Stretching zero-point energy of methacrolein

Consider the 6 bonds to hydrogen of methacrolein (SMILES C=C(C)C=O), with the dihedral C(also bonded to H and H)–C–C–O near 180°, leaving out all other motion: 1 is C–H (1.122 Å, a = 2 Å⁻¹); 2 is C–H (1.099 Å, a = 1.93 Å⁻¹); 3 and 4 are C–H (1.102 Å, a = 1.93 Å⁻¹); 5 is C–H (1.095 Å, a = 1.92 Å⁻¹); 6 is C–H (1.094 Å, a = 1.91 Å⁻¹). With Δrᵢ a bond's extension and aᵢ its Morse parameter, let xᵢ = aᵢΔrᵢ ∈ ℝ, pᵢ = −i∂/∂xᵢ and yᵢ = 1 − exp(−xᵢ). Wilson's kinetic matrix and B3LYP/def2-SVP force constants, rounded and without couplings under 0.4%, give symmetric matrices g and f. In cm⁻¹, H = p·gp + y·fy, with

p·gp = 72.5p₁² + 67.5(p₂² + p₃² + p₄²) + 66.8p₅² + 66.1p₆² − 3.4(p₂p₃ + p₂p₄) − 2.9p₃p₄ − 4.7p₅p₆,
y·fy = 29000y₁² + 36200y₂² + 35600(y₃² + y₄²) + 37900y₅² + 38700y₆² + 480y₃y₄.

Bound its lowest eigenvalue E. All claims are about this model, not about experiment.

Bounds, including any figure marked "at least", are rounded outwards (lower ones down, upper ones up); within lower bounds, ε and d·η/2 are rounded up, and the bonds' energies down. The percentages below come from the printed numbers.

Uncoupled, each bond would be a Morse oscillator with energy √(gᵢᵢfᵢᵢ) − gᵢᵢ/4, in all 1431.875 + 1546.295 + 2·1533.286 + 1574.438 + 1582.872 = 9202.052. Since |2gᵢⱼpᵢpⱼ| ≤ ε(gᵢᵢpᵢ² + gⱼⱼpⱼ²) for ε = |gᵢⱼ|/√(gᵢᵢgⱼⱼ), and likewise for f, paying for the cross terms leaves the shares (1, 0.948, 0.952, 0.952, 0.964, 0.964) of the gᵢᵢ and (1, 1, 0.993, 0.993, 1, 1) of the fᵢᵢ. So E ≥ 1431.87 + 1505.98 + 2·1491.13 + 1546.13 + 1554.41 = 9020.65, and with one quantum in bond 1 the next level is at least 11775.65.

Completing a square with any vector field F(x) gives p·gp ≥ div F − F·g⁻¹F. Take F = N(y − η) for a matrix N with diagonal d, so that div F = Σdᵢ(1 − yᵢ), and put η = f⁻¹d/2. What remains is a quadratic form, and

E ≥ tr N − d·η/2 whenever f − Nᵀg⁻¹N ⪰ 0.

For N = diag(1450, 1523.4, 1518.5, 1518.5, 1562.6, 1570.9) that matrix has the pivots 1770, 961, 9.28, 1300, 5.40 (the rest are exactly zero), and E ≥ 9143.9 − 98.37. The choice N = √(gf) makes the matrix vanish. Its trace is half the sum of the harmonic frequencies 2900.0, 3040.2, 3122.9, 3133.0, 3162.3, 3247.1, which before their rounding is at least 9302.7165. It has d = (1450.00, 1562.92, 1549.88, 1549.88, 1590.89, 1599.15) and η = (0.0250, 0.0216, 0.0216, 0.0216, 0.0210, 0.0207), whose unrounded values give d·η/2 ≤ 101.7211.

From above, take the product of exp(−bᵢ(1 − mᵢ)xᵢ + bᵢyᵢ), with b = (20, 23.16, 22.97, 22.97, 23.82, 24.2) and means ⟨y⟩ = m = (0.025, 0.0216, 0.0216, 0.0216, 0.021, 0.0207). Its energy is 4550.76 (kinetic) + 4549.76 (variances) + 101.75 (m·fm). Ritz's method multiplies it by polynomials in y. Each distance below is to the best opposite bound, 9201.004917 or 9201.004919, relative to the anharmonic correction 101.7211.

method | bound | distance | time
N diagonal | ≥ 9045.53 | 153% | 20 ms
N on bonds that meet (14 entries) | ≥ 9200.9954 | 0.0094% | 20 ms
N full (36 entries) | ≥ 9200.9954 | 0.0094% | 3 ms
degree 0 (1 function) | ≤ 9202.3 | 1.3% | 30 ms
degree 2 (28 functions) | ≤ 9201.024 | 0.019% | 30 ms
degree 4 (210 functions) | ≤ 9201.004945 | 2.8×10⁻⁵% | 50 ms
degree 6 (924 functions) | ≤ 9201.004919 | 2.0×10⁻⁶% | 70 ms

Temple's inequality, with the variance 0.001651 at degree 6 and the next level's bound 11775.65, gives E ≥ 9201.004917. That beats the full N. So 9201.004917 ≤ E ≤ 9201.004919 for methacrolein, and the uncoupled value is too high by at least 1.0.

Forcing some entries of N to zero, and maximizing its trace again, shows what the 5 kinds of pair with the largest |NᵢⱼNⱼᵢ| are worth; the loss is the fall in the lower bound. Couplings are relative to the geometric mean of the diagonal, and the correlation of the y's is the Ritz state's.

pairs | bonds | in g | in f | correlation | loss
(5,6) | C–H, C–H | −0.035 | 0 | −0.018 | 55
(2,3) (2,4) | C–H, C–H | −0.025 | 0 | −0.013 | 55
(3,4) | C–H, C–H | −0.021 | 0.007 | −0.014 | 23
(1,2) | C–H, C–H | 0 | 0 | 0.000 | <0.3
(1,3) (1,4) | C–H, C–H | 0 | 0 | 0.000 | <0.3

For other masses, recalculate the full N, and the Ritz value at degree 6 with b and m adapted to the new g. A deuteron on bond 1 makes g₁₁ = 39.07 and 8823.7918 ≤ E ≤ 8823.8013. A deuteron on bond 2 makes g₂₂ = 36.37 and 8792.752 ≤ E ≤ 8792.764. A deuteron on bond 3 makes g₃₃ = 36.37 and 8796.176 ≤ E ≤ 8796.188. A deuteron on bond 5 makes g₅₅ = 35.99 and 8785.191 ≤ E ≤ 8785.203. A deuteron on bond 6 makes g₆₆ = 35.61 and 8782.867 ≤ E ≤ 8782.878. In this model deuterium therefore prefers bond 6 (C–H), by at least 2.3 cm⁻¹.

Gaps and ratios use the printed bounds unless stated. Intermediate decimals and uncertified values are each rounded from full precision. The final lower bound is from Temple's inequality.